A triangle in the magnetic field B = 4

The vertices are (0, 0), (3, 1) and (0, 3). Bound the lowest eigenvalue λ₁ of the continuum (−i∇ − A)², with curl A = B and hard walls.

Bounds, including that on |A|, are rounded outwards (lower ones down, upper ones up). Percentages come from the printed bounds.

The flux is 4×4.5/2π = 2.86 quanta. Take A = B(−0.6y + 0.9, 0.4x − 0.3).

corner | A/B | squared
(0, 0) | (0.9, −0.3) | 0.9
(3, 1) | (0.3, 0.9) | 0.9
(0, 3) | (−0.9, −0.3) | 0.9

So |A| ≤ 0.949B, and by the triangle inequality no √λₙ moves faster than 0.949 per unit of B. If the bound so carried for level n exceeds Ritz value n − 1, Lehmann–Goerisch restores tight lower bounds below n. Each step thus spends at least one level. At B = 0, where Lehmann–Goerisch starts the chain from Liu's bound on a higher level, 5.1349 ≤ λ₁ ≤ 5.1350. Each row carries one bound to the next field, checks it against the Ritz value below it, and encloses λ₁ there.

at the old B | new B | carried bound | Ritz | λ₁
λ₂₄ ≥ 83.19 | 0.06 | (√83.19 − 0.05694)² ≥ 82.15 | λ₂₃ ≤ 79.01 | 5.135 to 5.136
λ₂₃ ≥ 78.21 | 0.08 | (√78.21 − 0.01898)² ≥ 77.87 | λ₂₂ ≤ 76.76 | 5.135 to 5.136
λ₂₀ ≥ 73.99 | 0.26 | (√73.99 − 0.17082)² ≥ 71.08 | λ₁₉ ≤ 69.98 | 5.139 to 5.140
λ₁₉ ≥ 69.40 | 0.44 | (√69.40 − 0.17082)² ≥ 66.58 | λ₁₈ ≤ 65.67 | 5.146 to 5.147
λ₁₈ ≥ 65.06 | 0.62 | (√65.06 − 0.17082)² ≥ 62.33 | λ₁₇ ≤ 61.33 | 5.158 to 5.159
λ₁₇ ≥ 60.87 | 0.8 | (√60.87 − 0.17082)² ≥ 58.23 | λ₁₆ ≤ 57.69 | 5.174 to 5.175
λ₁₆ ≥ 57.27 | 0.86 | (√57.27 − 0.05694)² ≥ 56.41 | λ₁₅ ≤ 56.07 | 5.180 to 5.181
λ₁₅ ≥ 55.61 | 1 | (√55.61 − 0.13286)² ≥ 53.64 | λ₁₄ ≤ 53.09 | 5.196 to 5.197
λ₁₄ ≥ 52.69 | 1.22 | (√52.69 − 0.20878)² ≥ 49.70 | λ₁₃ ≤ 49.29 | 5.225 to 5.226
λ₁₃ ≥ 48.98 | 1.44 | (√48.98 − 0.20878)² ≥ 46.10 | λ₁₂ ≤ 45.83 | 5.261 to 5.262
λ₁₂ ≥ 45.53 | 1.62 | (√45.53 − 0.17082)² ≥ 43.25 | λ₁₁ ≤ 43.08 | 5.295 to 5.296
λ₁₁ ≥ 42.87 | 1.9 | (√42.87 − 0.26572)² ≥ 39.46 | λ₁₀ ≤ 39.12 | 5.354 to 5.355
λ₁₀ ≥ 39.05 | 2.26 | (√39.05 − 0.34164)² ≥ 34.89 | λ₉ ≤ 34.67 | 5.445 to 5.446
λ₉ ≥ 34.58 | 2.48 | (√34.58 − 0.20878)² ≥ 32.16 | λ₈ ≤ 32.01 | 5.507 to 5.508
λ₈ ≥ 31.92 | 2.6 | (√31.92 − 0.11388)² ≥ 30.64 | λ₇ ≤ 30.39 | 5.544 to 5.545
λ₇ ≥ 30.34 | 3.1 | (√30.34 − 0.4745)² ≥ 25.33 | λ₆ ≤ 25.08 | 5.713 to 5.714
λ₆ ≥ 25.06 | 3.56 | (√25.06 − 0.43654)² ≥ 20.87 | λ₅ ≤ 20.66 | 5.894 to 5.895
λ₅ ≥ 20.65 | 3.72 | (√20.65 − 0.15184)² ≥ 19.29 | λ₄ ≤ 19.15 | 5.962 to 5.963
λ₄ ≥ 19.12 | 4 | (√19.12 − 0.26572)² ≥ 16.86 | λ₃ ≤ 14.04 | 6.08818 to 6.08819

After 19 steps with 651 quintic functions (12 s), 6.08818 ≤ λ₁ ≤ 6.08819, a width of 0.0010% of the magnetic shift, which is about 6.08819 − 5.1349 = 0.95329. Also 10.01 ≤ λ₂ ≤ 10.02 and 14.03 ≤ λ₃ ≤ 14.04. The Landau bound λ₁ ≥ B reaches 66% of λ₁, and the diamagnetic bound, which is the field-free 5.1349, reaches 84%. Uncertified, the field-free state has the position covariance C ≈ [0.145, −0.013; −0.013, 0.128], so its shift B² det C/tr C ≈ 1.08 in the best linear gauge is 1.13 times the true one.